Casimir inequalities for a spin-(1, ½, 1) Heisenberg strip with three sites, one triangle and one square per cell

Each cell n ∈ ℤ has spins aₙ, bₙ and cₙ of lengths 1, ½ and 1 (ħ = 1), and

H = Σₙ [aₙ·bₙ + bₙ·cₙ + aₙ·cₙ + bₙ·bₙ₊₁ + cₙ·aₙ₊₁].

Bound the ground-state energy per cell, e, in exact rationals by adding angular momenta.

Bounds and percentage ranges are rounded outwards (lower ends down, upper ends up), but a fraction's decimal after ≈ is rounded to the nearest. The gap and percentages come from the printed bounds.

Averaged over n, let x = ⟨aₙ·bₙ + bₙ·cₙ⟩/2, y = ⟨aₙ·cₙ⟩, z = ⟨bₙ·bₙ₊₁⟩ and u = ⟨cₙ·aₙ₊₁⟩, so that e = 2x + y + z + u. A block here is two groups of spins, with one coupling inside each and one between them. The pairs in a group of total length A add up to [A(A + 1) − Σs(s + 1)]/2, and groups of lengths A ≥ B have a scalar product in [−B(A + 1), AB]. A block's lowest level, averaged over its images under the lattice's symmetries, is a linear inequality on the means, and a linear program combines these.

Single bonds give x ≥ −1, y ≥ −2, z ≥ −3/4 and u ≥ −2, so e ≥ −2 − 2 − 3/4 − 2 = −27/4 = −6.75.

Blocks of three spins:
- (a₁ + b₁ + c₁)² ≥ 3/4 (spin ½ or more) puts its three pairs' sum at or above (3/4 − 2×2 − 3/4)/2, so 2x + y ≥ −2 (the last optimum had −4).
- b₂·(b₁ + b₃) ≥ −½×(1 + 1), so z ≥ −1/2 (was −3/4).
Then e = (2x + y) + z + u ≥ −2 − 1/2 − 2 = −9/2 = −4.5. An optimal point is x = −1/2, y = −1, z = −1/2, u = −2. Such blocks of four, five or six gain nothing in x, y, z and u alone.

Bring in the uncoupled p = ⟨bₙ·aₙ₊₁ + cₙ·bₙ₊₁⟩/2 and q = ⟨aₙ·aₙ₊₁ + cₙ·cₙ₊₁⟩/2, which must cancel in the end:
- With a₁ + b₁ + a₂ of length ½, 3/2 or 5/2, 5 c₁·(a₁ + b₁ + a₂) + 2 (a₁·b₁ + a₁·a₂ + b₁·a₂) is at least −5 − 4 = −9, −25/2 − 1 = −27/2 or −35/2 + 4 = −27/2, so 7x + 5y + 5u + 2p + 2q ≥ −27/2.
- b₂·(b₁ + a₂ + b₃) ≥ −½×(2 + 1), so x + 2z ≥ −3/2.
- With a₁ + b₁ of length ½ or 3/2, −3 a₂·(a₁ + b₁) + 2 a₁·b₁ is at least −3/2 − 2 = −7/2 or −9/2 + 1 = −7/2, so 2x − 3p − 3q ≥ −7/2.
Then e = (1/5)(7x + 5y + 5u + 2p + 2q) + (1/3)(x + 2z) + (2/15)(2x − 3p − 3q) + (1/3)z ≥ −27/10 − 1/2 − 7/15 − 1/6 = −23/6 ≈ −3.8333. An optimal point is x = −1/2, y = −1, z = −1/2, u = −4/3, p = 1/2, q = 1/3.

All two-group blocks of up to six among seven consecutive spins (ordered a₁, b₁, c₁, a₂, …), with 12 unknowns, give e ≥ −549/146 ≈ −3.7603 from 9 inequalities, a separate certificate that is not printed. The uncoupled p and q were picked with hindsight, by trying subsets of the means in this program's certificate.

From above, take products of blocks in which two groups at full length are coupled to their least total spin. The projection theorem gives the moments, and a bond between blocks has their product. Periods of 1, 2 and 3 cells were searched.
- Single spins, repeated every two cells: point a₁, b₁, a₂ up and c₁, b₂, c₂ down. Then x = (2×1/2 − 2×1/2)/4 = 0, y = −1, z = −1/4 and u = −1, so e ≤ −9/4 = −2.25.
- Pairs, repeated every two cells: couple b₁ with b₂ to a singlet, so that ⟨b₁·b₂⟩ = −3/4; point a₁, a₂ up and c₁, c₂ down. Then x = 0, y = −1, z = (−3/4 + 0)/2 = −3/8 and u = −1, so e ≤ −19/8 = −2.375.
- Up to five spins, repeated every two cells: couple b₁ + a₂ (spin 3/2) with c₁ + b₂ (spin 3/2) to a singlet, so that, for example, ⟨b₁·b₂⟩ = −5/12, ⟨c₁·a₂⟩ = −5/3 and ⟨b₁·c₁⟩ = −5/6; couple c₂ with a₃ to a singlet, so that ⟨c₂·a₃⟩ = −2. Then x = (2×0 − 2×5/6)/4 = −5/12, y = 0, z = (−5/12 + 0)/2 = −5/24 and u = (−5/3 − 2)/2 = −11/6, so e ≤ −23/8 = −2.875.

Numerically, locally translation-invariant density matrices on 8 spins certify e ≥ −3.530 (0.6 s for the best cluster tried), and a matrix-product state of bond dimension 32 certifies e ≤ −3.399 (2 s). The gap between the rational bounds −549/146 (from all two-group blocks) and −23/8 is 0.885, about 26% of |e| ≈ 3.399. By the numerical bounds, the rational lower bound's own error is 26 to 41% of that gap.

The matrix-product state has x = −0.176, y = −1.248, z = −0.390, u = −1.409, p = 0.142 and q = 0.664 (uncertified). Its excess over −23/6, which includes its own error, is the sum of each inequality's slack times its multiplier:

inequality | slack | multiplier | product
7x + 5y + 5u + 2p + 2q ≥ −27/2 | 0.595 | 1/5 | 0.119
x + 2z ≥ −3/2 | 0.544 | 1/3 | 0.181
2x − 3p − 3q ≥ −7/2 | 0.730 | 2/15 | 0.097
z ≥ −1/2 | 0.110 | 1/3 | 0.037

These products, from the rounded means, add up to 0.434.